Raising a lower bound with dressed operators: one N=N bond of hydrazoic acid with its N2–N3 bond stretched to 1.80 Å

Hydrazoic acid (HN₃, SMILES N=[N+]=[N-], with its heavy atoms numbered from the left), with its N2–N3 bond stretched from 1.12 to 1.80 Å. We keep 4 electrons in 4 localized RHF/def2-SVP orbitals, and freeze the other 18. Filled in the mean field: 1 = σ(N2–N3), 2 = π(N2–N3). Empty: 3 = π*(N2–N3), 4 = σ*(N2–N3).

Let a_p and b_p remove an up and a down electron from orbital p, and E_pq = a_p†a_q + b_p†b_q. Then H = Σ h_pq E_pq + ½ Σ (pq|rs) (E_pq E_rs − δ_qr E_ps) is defined by these rounded integrals, with h_pq = h_qp and (pq|rs) = (qp|rs) = (rs|pq). Any others are set to zero. That can drop small repulsion integrals. With that and the rounding, this H is only a model of the active space. Energies are in millihartree.
h11 = −2528, h22 = −1870, h33 = −1583, h44 = −1502, h12 = 16, h13 = −33, h14 = −186, h23 = −269, h24 = −5, h34 = −25
(11|11) = 729, (11|22) = 517, (11|33) = 465, (11|44) = 461, (22|22) = 474, (22|33) = 458, (22|44) = 439, (33|33) = 494, (33|44) = 506, (44|44) = 705
(12|12) = 68, (13|13) = 37, (14|14) = 86, (23|23) = 172, (24|24) = 19, (34|34) = 28
(11|12) = −12, (11|13) = 13, (11|14) = 116, (11|23) = 129, (11|34) = 19, (22|12) = −4, (22|14) = 40, (22|23) = 55, (22|24) = −3, (22|34) = 11, (33|12) = 10, (33|13) = 5, (33|23) = −20, (33|24) = −2, (33|34) = 3, (44|12) = 20, (44|13) = 2, (44|14) = −80, (44|23) = −113, (44|24) = −14, (44|34) = −10
(12|13) = 43, (12|14) = −9, (12|23) = −19, (12|24) = 10, (12|34) = 24, (13|14) = 9, (13|23) = 7, (13|24) = 18, (13|34) = 10, (14|23) = 99, (14|24) = 9, (14|34) = 12, (23|24) = 11, (23|34) = 16, (24|34) = −8

E₀ is the lowest energy of this finite-basis H for 4 electrons with total spin 0. ⟨H⟩ is linear in the moments γ_pq = ⟨E_pq⟩ and Γ(pq|rs) = ⟨E_pq E_rs⟩ − δ_qr γ_ps, the spin-free one- and two-electron reduced density matrices (RDMs). As H is real, we can take the state to be real, with γ_pq = γ_qp and Γ(pq|rs) = Γ(rs|pq) = Γ(qp|sr). Minimizing ⟨H⟩ over all values of the moments that meet a chosen set of necessary conditions is a semidefinite program, and gives a lower bound (the variational 2-RDM method, or bootstrap).

Our operators are the excitations E_pq, the triplet excitations M_pq = √6 b_p†a_q, the singlet pairs S_pq = b_q a_p + b_p a_q, the triplet pairs T_pq = √6 a_q a_p, the hole pairs S† and T†, and c_p = √2 a_p and c†. The square roots only clear fractions. Averaging a state over all directions of its spin leaves γ and Γ unchanged, so we always do so, for trial states too. Then γ and Γ determine the averages of our operators' products, through ⟨a_p†a_q⟩ = γ_pq/2, ⟨a_p†b_r†b_s a_q⟩ = [2Γ(pq|rs) + Γ(ps|rq)]/6 and ⟨a_p†a_r†a_s a_q⟩ = [Γ(pq|rs) − Γ(ps|rq)]/6, and the same with a and b exchanged.

The N-representability conditions that we impose are:
- Sum rules, two for the number of electrons and one for the total spin: Σ γ_pp = 4, Σ_r Γ(pq|rr) = 3γ_pq and Σ_r Γ(pr|rq) = 0.
- The square O†O has ⟨O†O⟩ ≥ 0 for every real combination O of the operators in a chosen basis, so that their moment matrix ⟨A†B⟩ is positive semidefinite. It has a block for each type of operator, and the constant 1 counts as type E. Complete blocks give the P (S, T), Q (S†, T†) and G (E, M) conditions.

For a cubic operator O, the three-body terms cancel in the anticommutator {O†, O} = O†O + OO†, which we take as its square. So ⟨{O†, O}⟩ ≥ 0 is one more condition on the same moments (Erdahl). Cubic operators in the basis get blocks of their own, with entries ⟨{A†, B}⟩. The blocks Ec and Ma hold the products E_pq c_r (spin 1/2) and M_pq a_r (spin 3/2), and if complete they give the T2 condition. Sc and Ta hold S_pq c_r (spin 1/2) and T_pq a_r (spin 3/2), and give T1. Not all are independent, as S_pq c_r + S_qr c_p + S_rp c_q = 0.

This H is small enough to diagonalize, so we do that first. To make a trial state, we take the main kets of the exact lowest state, and optimize and round their amplitudes. This trial state, which we don't normalize, gives an upper bound. In its kets, pq creates the singlet pair a_p†b_q† + a_q†b_p†, and pp creates a_p†b_p†.
ψ = 500|11 22⟩ − 154|11 33⟩ − 24|14 23⟩ − 24|22 44⟩ − 21|11 23⟩ − 15|14 22⟩ + 14|12 34⟩ − 14|14 33⟩ + 10|11 24⟩ − 9|11 44⟩ − 9|22 33⟩ + 7|13 22⟩ − 6|23 44⟩ + 6|33 44⟩ − 4|11 34⟩ + 4|12 33⟩ + 3|12 44⟩ − 3|22 34⟩
Its energy is U ≈ −5743.445, and its correlation energy, counted from its first ket, is 82. The orbitals hold 1.98, 1.81, 0.19 and 0.03 electrons, each rounded separately. By the gap we mean U minus the lower bound, and by a gain or loss a rise or fall of the lower bound. We also use E₀ to judge our progress and decide when to stop.

We start with every linear and quadratic operator in the basis. The bound is then −5745.658.

The solver's cost grows with the size of the moment matrix, so here we add dressed operators: fixed combinations of up to 6 terms, each of which takes only one row. To find candidates, we take the matrix that each cubic block would have if it were complete, as 1 − θ times its value at the minimizer plus θ times its value in ψ. We search it for small submatrices with a negative eigenvalue, and round the lowest eigenvectors of the most promising. There are three ways to use each: imposing only its own square, adding it to the basis as one operator, so that it can mix with the others in its block, and adding each of its terms separately. Each way includes the one before. At each step we try each candidate as one operator, and keep the one that gains most. Afterwards we compare the three ways for the winner and a random sample of the others. Choices are made before rounding, and ties or very near ties are broken arbitrarily. Gains, losses and computed bounds follow from the rounded gaps, so a very small gain or loss shows as zero. Moments, matrix entries, weights and other diagnostics are each rounded from unrounded values, so they can disagree in the last digits, or show as zero when small. Numbers are computed in floating point unless they are called proved. Proved bounds are rounded outwards, and the windows between them come from the printed numbers, as do percentages. By the minimizer we mean the optimal moments, taken near their analytic centre if they aren't unique.

The dual solution is a certificate: it writes ⟨H⟩ as the bound plus nonnegative terms, such as weighted squares. A term's slack is its value in ψ, so the slacks add up to the gap and show where the bound, or ψ, falls short. In a tight certificate, an operator's square can therefore have a large weight only if the operator nearly annihilates ψ. A certificate's split into squares isn't unique, so squares that we quote in different places can come from different splits. If a square averages to −v at the minimizer, forcing it up to zero should raise the bound by about kv²/2, where k is its stiffness. A new operator often gains more than that, since it allows other squares too. One extra solve gives the stiffness of every square: 1/k = gᵀ(∇²Φ)⁻¹g, where g is the gradient of that average with respect to the independent moments, and Φ = −μ Σ log det is the interior-point solver's barrier, summed over the blocks and scalar inequalities, at the central path's point with μ = gap/200.

Step 1. The gap is 2.213. We try 13 candidates, and show 4.
Terms with most slack, taking at most one from each block: the square of E23 + 0.9 E14 − 0.68 E44 + 0.49 + … with weight 154 has 1.7.
θ | O | ⟨{O†, O}⟩ | in ψ | k | kv²/2 | gain from its square | as one operator | as separate terms
0 | M33a4 − 0.9 M11a4 + 0.5 M32a3 + 0.3 M31a3 − 0.2 M41a4 + 0.1 M23a4 | −0.016 | 0.011 | 530 | 0.068 | 0.056 | 0.056 | 0.146
0.7 | M11a4 − 0.7 M33a4 − 0.03 M23a4 + 0.02 M13a4 | −0.0079 | 0.0013 | 5300 | 0.17 | 0.184 | 0.184 | 0.196
0 | M33a4 − 0.6 M21a3 + 0.3 M32a3 + 0.15 M31a2 + 0.02 M23a4 | −0.010 | 0.0042 | 4100 | 0.21 | 0.191 | 0.191 | 0.293
0.7 | S13c2 + 0.47 S22c4 − 0.32 S23c1 + 0.11 S33c4 − 0.02 S11c2 − 0.02 S22c1 | −0.010 | 0.0016 | 4300 | 0.22 | 0.331 | 0.331 | 0.399
We keep S13c2 + 0.47 S22c4 − 0.32 S23c1 + 0.11 S33c4 − 0.02 S11c2 − 0.02 S22c1. To see why S22c4 and S33c4 go together, note that (S22c4)†|11 33⟩ = (S33c4)†|11 22⟩. These kets have amplitudes −154 and 500 in ψ, so they cancel in the adjoint of S22c4 + 0.31 S33c4. Its square averages to 0.036 in ψ, against 0.70 for S22c4 alone.

Step 2. The gap is 1.882. We try 14 candidates, and show 5.
Slack in each block or other part of the certificate, leaving out any that rounds to zero: E 1.43, M 0.17, S 0.12, S† 0.05, T 0.01, T† 0.01, Sc 0.09.
The minimizer has γ33 = 0.198 (0.192 in ψ) and Γ(23|23) = −0.559 (−0.546 in ψ; coefficient 172 in ⟨H⟩, counting every term with this moment). For A = S13c2, B = S33c1, C = S34c2 and D = S22c1,
⟨{A†, A}⟩ = 4 − 2γ11 − 2γ22 − 2γ33 + Γ(11|22) + 2Γ(11|33) + 2Γ(13|31) + Γ(22|33) = 0.004
⟨{A†, B}⟩ = 2γ23 + 2Γ(12|31) − 2Γ(23|33) = −0.0353, ⟨{B†, B}⟩ = 8 − 4γ11 − 8γ33 + 4Γ(11|33) + 4Γ(33|33) = 0.735
⟨{A†, C}⟩ = −2γ14 + 2Γ(13|34) + Γ(14|22) + 2Γ(14|33) = 0.0070, ⟨{B†, C}⟩ = 2Γ(12|34) = −0.1521, ⟨{C†, C}⟩ = 4 − 2γ22 − 2γ33 − 2γ44 + Γ(22|33) + Γ(22|44) + 2Γ(33|44) + 2Γ(34|43) = 0.047
⟨{A†, D}⟩ = 2γ23 − 2Γ(11|23) − 2Γ(12|31) − 2Γ(22|23) = 0.140, ⟨{B†, D}⟩ = 4Γ(23|23) = −2.236, ⟨{C†, D}⟩ = −2Γ(13|24) − 2Γ(14|23) = 0.386, ⟨{D†, D}⟩ = 8 − 4γ11 − 8γ22 + 4Γ(11|22) + 4Γ(22|22) = 7.11
So O = A − 0.9B − 0.8C − 0.25D has ⟨{O†, O}⟩ = −0.015, against 0.013 in ψ.
θ | O | ⟨{O†, O}⟩ | in ψ | k | kv²/2 | gain from its square | as one operator | as separate terms
0 | E42c3 + 0.8 E43c3 + 0.4 E12c3 + 0.26 E42c2 − 0.02 E22c3 | −0.0055 | 0.010 | 1500 | 0.023 | 0.021 | 0.021 | 0.027
0 | M41a4 − 0.9 M21a2 − 0.9 M21a3 − 0.7 M22a4 + 0.28 M31a2 − 0.04 M41a2 | −0.025 | 0.015 | 240 | 0.075 | 0.060 | 0.060 | 0.120
0.7 | M41a4 − 0.6 M21a2 − 0.4 M21a3 − 0.3 M22a4 + 0.13 M31a2 − 0.03 M41a2 | −0.011 | 0.0023 | 2100 | 0.13 | 0.103 | 0.103 | 0.120
0 | M32a4 + 0.7 M11a4 + 0.7 M31a3 − 0.7 M33a4 − 0.3 M23a4 | −0.017 | 0.015 | 300 | 0.043 | 0.039 | 0.039 | 0.054
0 | S13c2 − 0.9 S33c1 − 0.8 S34c2 − 0.25 S22c1 | −0.015 | 0.013 | 340 | 0.038 | 0.035 | 0.081 | 0.088
We keep M41a4 − 0.6 M21a2 − 0.4 M21a3 − 0.3 M22a4 + 0.13 M31a2 − 0.03 M41a2. Note that M21a3|11 33⟩ = −M31a2|11 22⟩. These kets have amplitudes −154 and 500 in ψ, so they cancel in M21a3 − 0.31 M31a2. Its square averages to 0.027 in ψ, against 0.53 for M21a3 alone.

Step 3. The gap is 1.779. We try 12 candidates, and show 6.
θ | O | ⟨{O†, O}⟩ | in ψ | k | kv²/2 | gain from its square | as one operator | as separate terms
0 | M42a3 + 0.5 M21a2 + 0.15 M21a3 − 0.07 M31a2 + 0.02 M41a2 | −0.0036 | 0.0014 | 8400 | 0.054 | 0.049 | 0.049 | 0.067
0.7 | M42a3 + 0.4 M21a2 − 0.2 M43a4 − 0.03 M12a4 + 0.03 M41a2 − 0.02 M31a2 | −0.0032 | 0.00029 | 9600 | 0.049 | 0.044 | 0.044 | 0.067
0.7 | M42a3 + 0.42 M21a2 − 0.1 M43a4 + 0.03 M41a2 − 0.02 M31a2 | −0.0029 | 0.00049 | 9800 | 0.041 | 0.036 | 0.036 | 0.055
0 | M42a3 + 0.7 M21a4 + 0.6 M11a4 + 0.6 M21a2 − 0.1 M21a3 | −0.0049 | 0.0044 | 2200 | 0.026 | 0.026 | 0.031 | 0.045
0.7 | S44c1 − 0.34 S23c4 − 0.2 S24c1 + 0.02 S44c3 + 0.01 S33c4 | −0.0036 | 0.00055 | 6300 | 0.041 | 0.044 | 0.046 | 0.082
0 | S44c1 − 0.5 S22c3 − 0.4 S23c4 − 0.3 S12c3 − 0.1 S22c4 | −0.0046 | 0.0021 | 3300 | 0.035 | 0.034 | 0.053 | 0.075
We keep S44c1 − 0.5 S22c3 − 0.4 S23c4 − 0.3 S12c3 − 0.1 S22c4. Note that (S12c3)†|12 34⟩ = (S22c4)†|11 33⟩ and (S12c3)†|14 23⟩ = −0.5 (S22c4)†|11 33⟩. In ψ, |12 34⟩, |14 23⟩ and |11 33⟩ have amplitudes 14, −24 and −154, so they cancel in the adjoint of S12c3 + 0.17 S22c4. Its square averages to 0.016 in ψ, against 0.043 for S12c3 alone.

Step 4. The gap is 1.726. We try 11 candidates, and show 5.
The minimizer has Γ(14|32) = 0.090 (0.084 in ψ; coefficient 198 in ⟨H⟩). For A = M21a2, B = M32a4, C = M23a4 and D = M41a2,
⟨{A†, A}⟩ = 3γ22 − Γ(11|22) − 2Γ(12|21) − 3Γ(22|22) = 0.0323
⟨{A†, B}⟩ = Γ(12|34) + 2Γ(14|32) = 0.1071, ⟨{B†, B}⟩ = 3γ33 − 2Γ(22|33) + Γ(22|44) − Γ(23|32) − Γ(24|42) − 2Γ(33|44) − Γ(34|43) = 0.5391
⟨{A†, C}⟩ = Γ(13|24) − Γ(14|23) = 0.2734, ⟨{B†, C}⟩ = −3Γ(23|23) = 1.6541, ⟨{C†, C}⟩ = 3γ22 − 2Γ(22|33) − 2Γ(22|44) − Γ(23|32) − Γ(24|42) + Γ(33|44) − Γ(34|43) = 5.339
⟨{A†, D}⟩ = 3γ24 − 2Γ(11|24) − Γ(12|41) − 3Γ(22|24) = −0.102, ⟨{B†, D}⟩ = 3Γ(14|34) = −0.002, ⟨{C†, D}⟩ = 0, ⟨{D†, D}⟩ = 3γ44 + Γ(11|22) − 2Γ(11|44) − Γ(12|21) − Γ(14|41) − 2Γ(22|44) − Γ(24|42) = 5.33
So O = A − 0.8B + 0.2C + 0.02D has ⟨{O†, O}⟩ = −0.0023, against 0.0033 in ψ.
θ | O | ⟨{O†, O}⟩ | in ψ | k | kv²/2 | gain from its square | as one operator | as separate terms
0 | M21a2 − 0.8 M32a4 + 0.2 M23a4 + 0.02 M41a2 | −0.0023 | 0.0033 | 3000 | 0.008 | 0.006 | 0.009 | 0.011
0.7 | M21a2 − 0.78 M32a4 + 0.5 M12a3 + 0.4 M42a3 + 0.2 M23a4 + 0.03 M41a2 | −0.0034 | 0.0010 | 1700 | 0.010 | 0.011 | 0.012 | 0.021
0.7 | M42a3 + 0.7 M41a4 | −0.00060 | 0.000075 | 8300 | 0.001 | 0.000 | 0.001 | 0.002
0 | S23c4 − S33c1 + 0.6 S22c3 + 0.3 S11c4 − 0.25 S22c1 − 0.05 S11c3 | −0.0074 | 0.0041 | 670 | 0.018 | 0.015 | 0.030 | 0.050
0 | S23c4 − S33c1 + 0.4 S22c3 − 0.25 S22c1 | −0.0048 | 0.0068 | 920 | 0.011 | 0.007 | 0.015 | 0.025
We keep S23c4 − S33c1 + 0.6 S22c3 + 0.3 S11c4 − 0.25 S22c1 − 0.05 S11c3. Note that S33c1|11 33⟩ = S22c1|11 22⟩. These kets have amplitudes −154 and 500 in ψ, so they cancel in S33c1 + 0.31 S22c1. Its square averages to 0.035 in ψ, against 0.70 for S33c1 alone.

Step 5. The gap is 1.696. We try 11 candidates, and show 6.
θ | O | ⟨{O†, O}⟩ | in ψ | k | kv²/2 | gain from its square | as one operator | as separate terms
0 | M31a4 + 0.7 M41a4 − 0.6 M21a2 − 0.2 M42a4 − 0.02 M41a2 | −0.0038 | 0.0019 | 1900 | 0.014 | 0.018 | 0.022 | 0.024
0 | S24c3 − 0.7 S33c2 + 0.5 S44c1 + 0.4 S22c3 + 0.04 S44c3 − 0.02 S11c2 | −0.0051 | 0.0011 | 1400 | 0.018 | 0.022 | 0.034 | 0.061
0 | S24c3 − S33c2 + 0.06 S44c2 − 0.02 S11c2 + 0.02 S44c3 | −0.0043 | 0.0021 | 1500 | 0.014 | 0.017 | 0.017 | 0.045
0.7 | S24c3 − 0.7 S33c2 + 0.6 S44c1 + 0.4 S22c3 + 0.04 S44c3 − 0.02 S11c2 | −0.0053 | 0.00081 | 1300 | 0.018 | 0.023 | 0.033 | 0.061
0.7 | S44c1 − 0.5 S24c3 + 0.5 S34c2 − 0.2 S24c1 + 0.1 S13c2 | −0.0016 | 0.00012 | 6700 | 0.009 | 0.012 | 0.022 | 0.044
0 | S24c3 − S33c2 + 0.6 S22c3 + 0.3 S12c4 + 0.3 S14c3 | −0.0059 | 0.0036 | 650 | 0.011 | 0.013 | 0.014 | 0.036
We keep S24c3 − 0.7 S33c2 + 0.5 S44c1 + 0.4 S22c3 + 0.04 S44c3 − 0.02 S11c2. Note that (S24c3)†|11 24⟩ = −(S44c3)†|11 22⟩. These kets have amplitudes 10 and 500 in ψ, so they cancel in the adjoint of S24c3 + 0.02 S44c3. Its square averages to 0.0049 in ψ, against 0.0078 for S24c3 alone.

Step 6. The gap is 1.662. We try 10 candidates, and show 5.
The minimizer has Γ(22|44) = 0.033 (0.029 in ψ) and Γ(33|44) = 0.0221 (0.0198 in ψ). For A = M42a3 and B = M41a4,
⟨{A†, A}⟩ = 3γ44 + Γ(22|33) − 2Γ(22|44) − Γ(23|32) − Γ(24|42) − 2Γ(33|44) − Γ(34|43) = 0.0047
⟨{A†, B}⟩ = Γ(12|43) − Γ(13|42) = −0.0089, ⟨{B†, B}⟩ = 3γ44 − Γ(11|44) − 2Γ(14|41) − 3Γ(44|44) = 0.0135
So O = A + 0.6B has ⟨{O†, O}⟩ = −0.0011, against 0.00012 in ψ.
θ | O | ⟨{O†, O}⟩ | in ψ | k | kv²/2 | gain from its square | as one operator | as separate terms
0.7 | M21a4 + 0.6 M22a3 + 0.1 M11a4 − 0.004 M31a2 | −0.0011 | 0.00007 | 16000 | 0.010 | 0.013 | 0.013 | 0.016
0.7 | M21a4 + 0.7 M22a3 | −0.0011 | 0.00008 | 18000 | 0.011 | 0.014 | 0.014 | 0.015
0 | M42a3 + 0.6 M41a4 | −0.0011 | 0.00012 | 19000 | 0.011 | 0.013 | 0.018 | 0.018
0 | S33c2 − 0.7 S13c2 − 0.4 S13c4 − 0.1 S22c4 − 0.07 S44c2 + 0.03 S11c2 | −0.0021 | 0.0010 | 3400 | 0.007 | 0.011 | 0.026 | 0.060
0.7 | S44c1 − 0.5 S24c3 + 0.4 S34c2 − 0.2 S24c1 + 0.004 S22c1 | −0.0018 | 0.00014 | 8300 | 0.013 | 0.016 | 0.018 | 0.033
We keep S33c2 − 0.7 S13c2 − 0.4 S13c4 − 0.1 S22c4 − 0.07 S44c2 + 0.03 S11c2. Since S13c4 takes an electron from the nearly empty σ*(N2–N3), and its adjoint puts an electron into the nearly full σ(N2–N3), both nearly annihilate ψ, and its square averages to only 0.0060 there.

Step 7. The gap is 1.636. We try 9 candidates, and show 5.
Terms with most slack: the square of E14 + 0.61 E23 − 0.5 E44 + 0.43 + … with weight 233 has 1.22.
The minimizer has γ33 = 0.198 (0.192 in ψ) and Γ(11|22) = 3.567 (3.585 in ψ). For A = S22c3, B = S12c4 and C = S24c1,
⟨{A†, A}⟩ = 8 − 8γ22 − 4γ33 + 4Γ(22|22) + 4Γ(22|33) = 0.0060
⟨{A†, B}⟩ = 2Γ(12|43) = −0.0170, ⟨{B†, B}⟩ = 4 − 2γ11 − 2γ22 − 2γ44 + 2Γ(11|22) + Γ(11|44) + 2Γ(12|21) + Γ(22|44) = 0.048
⟨{A†, C}⟩ = 2Γ(13|42) = 0.0015, ⟨{B†, C}⟩ = −2 + γ11 + γ22 + γ44 − Γ(11|22) − Γ(12|21) + Γ(14|41) − Γ(22|44) − Γ(24|42) = 0.0073, ⟨{C†, C}⟩ = 4 − 2γ11 − 2γ22 − 2γ44 + Γ(11|22) + Γ(11|44) + 2Γ(22|44) + 2Γ(24|42) = 0.010
So O = A + 0.4B − 0.4C has ⟨{O†, O}⟩ = −0.0019, against 0.00016 in ψ.
θ | O | ⟨{O†, O}⟩ | in ψ | k | kv²/2 | gain from its square | as one operator | as separate terms
0 | M42a3 + 0.6 M41a4 | −0.0012 | 0.00012 | 24000 | 0.017 | 0.026 | 0.027 | 0.029
0 | M21a4 + 0.5 M22a3 + 0.3 M41a4 − 0.2 M21a2 − 0.01 M41a2 | −0.0018 | 0.00046 | 7400 | 0.012 | 0.013 | 0.014 | 0.036
0.7 | M21a4 + 0.6 M22a3 + 0.2 M41a4 − 0.1 M21a2 − 0.01 M41a2 | −0.0019 | 0.00009 | 15000 | 0.027 | 0.031 | 0.033 | 0.036
0 | S44c1 − 0.4 S24c3 + 0.4 S34c2 | −0.0016 | 0.00016 | 14000 | 0.018 | 0.026 | 0.039 | 0.045
0 | S22c3 + 0.4 S12c4 − 0.4 S24c1 | −0.0019 | 0.00016 | 11000 | 0.020 | 0.029 | 0.034 | 0.045
We keep S44c1 − 0.4 S24c3 + 0.4 S34c2. Since S44c1 takes an electron from the nearly empty σ*(N2–N3), and its adjoint puts an electron into the nearly full σ(N2–N3), both nearly annihilate ψ, and its square averages to only 0.0067 there.

Step 8. The gap is 1.597. We try 10 candidates, and show 5.
The minimizer has Γ(22|44) = 0.033 (0.029 in ψ) and γ24 = 0.043 (0.036 in ψ; coefficient −10 in ⟨H⟩). For A = M42a3, B = M41a4, C = M22a3 and D = M43a4,
⟨{A†, A}⟩ = 3γ44 + Γ(22|33) − 2Γ(22|44) − Γ(23|32) − Γ(24|42) − 2Γ(33|44) − Γ(34|43) = 0.00590
⟨{A†, B}⟩ = Γ(12|43) − Γ(13|42) = −0.00884, ⟨{B†, B}⟩ = 3γ44 − Γ(11|44) − 2Γ(14|41) − 3Γ(44|44) = 0.01343
⟨{A†, C}⟩ = 3γ24 − 3Γ(22|24) − Γ(23|34) − 2Γ(24|33) = 0.00043, ⟨{B†, C}⟩ = 0, ⟨{C†, C}⟩ = 3γ22 − 3Γ(22|22) − Γ(22|33) − 2Γ(23|32) = 0.014
⟨{A†, D}⟩ = Γ(23|34) − Γ(24|33) + 3Γ(24|44) = −0.00337, ⟨{B†, D}⟩ = −Γ(13|44) − 2Γ(14|43) = 0.0089, ⟨{C†, D}⟩ = Γ(22|44) + 2Γ(24|42) = −0.0117, ⟨{D†, D}⟩ = 3γ44 − Γ(33|44) − 2Γ(34|43) − 3Γ(44|44) = 0.039
So O = A + 0.7B − 0.1C − 0.1D has ⟨{O†, O}⟩ = −0.00026, against 0.00010 in ψ.
θ | O | ⟨{O†, O}⟩ | in ψ | k | kv²/2 | gain from its square | as one operator | as separate terms
0 | M42a3 + 0.6 M41a4 − 0.3 M22a3 − 0.2 M43a4 + 0.01 M23a4 | −0.00040 | 0.00021 | 13000 | 0.001 | 0.002 | 0.002 | 0.006
0 | M42a3 + 0.7 M41a4 − 0.1 M22a3 − 0.1 M43a4 | −0.00026 | 0.00010 | 33000 | 0.001 | 0.002 | 0.002 | 0.003
0 | S22c3 + 0.44 S12c4 − 0.4 S24c1 + 0.1 S24c3 | −0.00026 | 0.00010 | 22000 | 0.001 | 0.002 | 0.004 | 0.012
0.7 | S44c1 − 0.32 S23c4 + 0.25 S14c2 − 0.05 S11c3 + 0.03 S44c3 + 0.013 S33c4 | −0.00053 | 0.00013 | 34000 | 0.005 | 0.006 | 0.017 | 0.028
0 | S44c1 − 0.5 S24c3 + 0.5 S34c2 − 0.3 S22c3 + 0.1 S14c2 | −0.00040 | 0.00017 | 14000 | 0.001 | 0.002 | 0.007 | 0.016
We keep S44c1 − 0.32 S23c4 + 0.25 S14c2 − 0.05 S11c3 + 0.03 S44c3 + 0.013 S33c4.

With 8 dressed operators, the bound is −5745.025 and the gap is 1.580. We stop here, because our limited search finds no candidate that gains much, though a wider one might. The operators' squares alone would leave a gap of 1.669, and their separate terms (26 operators) would leave 1.553.
For comparison, a greedy search with up to 8 plain operators, which also adds many operators at once and prunes them, picks these, with the gap after each: M12a3, M13a4, M21a3, M23a4, M31a2 and M33a4 → 1.775; M11a4 → 1.731; M32a4 → 1.697.

Completing every cubic block would leave a gap of 0.028.

The sum-of-squares certificate for the conditions that we chose, rounded to rational numbers and verified in exact arithmetic, proves E₀ ≥ −5745.025. These are some of its main squares:
weight | operator | slack
242 | E14 + 0.58 E23 − 0.49 E44 + 0.4 + … | 1.19
103 | S12† + 0.44 S13† − 0.17 S11† − 0.15 S22† + … | 0.04
72 | S34 − 0.42 S24 + 0.2 S33 − 0.12 S23 + … | 0.03
54 | M13 − 0.49 M12 − 0.13 M14 + 0.1 M33 + … | 0.10
31 | M14 − 0.75 M23 + 0.35 M24 − 0.21 M33 + … | 0.04
10 | S33 − 0.62 S23 + 0.29 S22 − 0.13 S14 + … | 0.004

With the trial state, we have proved −5745.025 ≤ E₀ ≤ −5743.444, a window of 1.581, or 1.9% of ψ's correlation energy. Our earlier diagonalization gave E₀ ≈ −5743.462, so the lower bound is off by 1.563 and the upper by 0.018.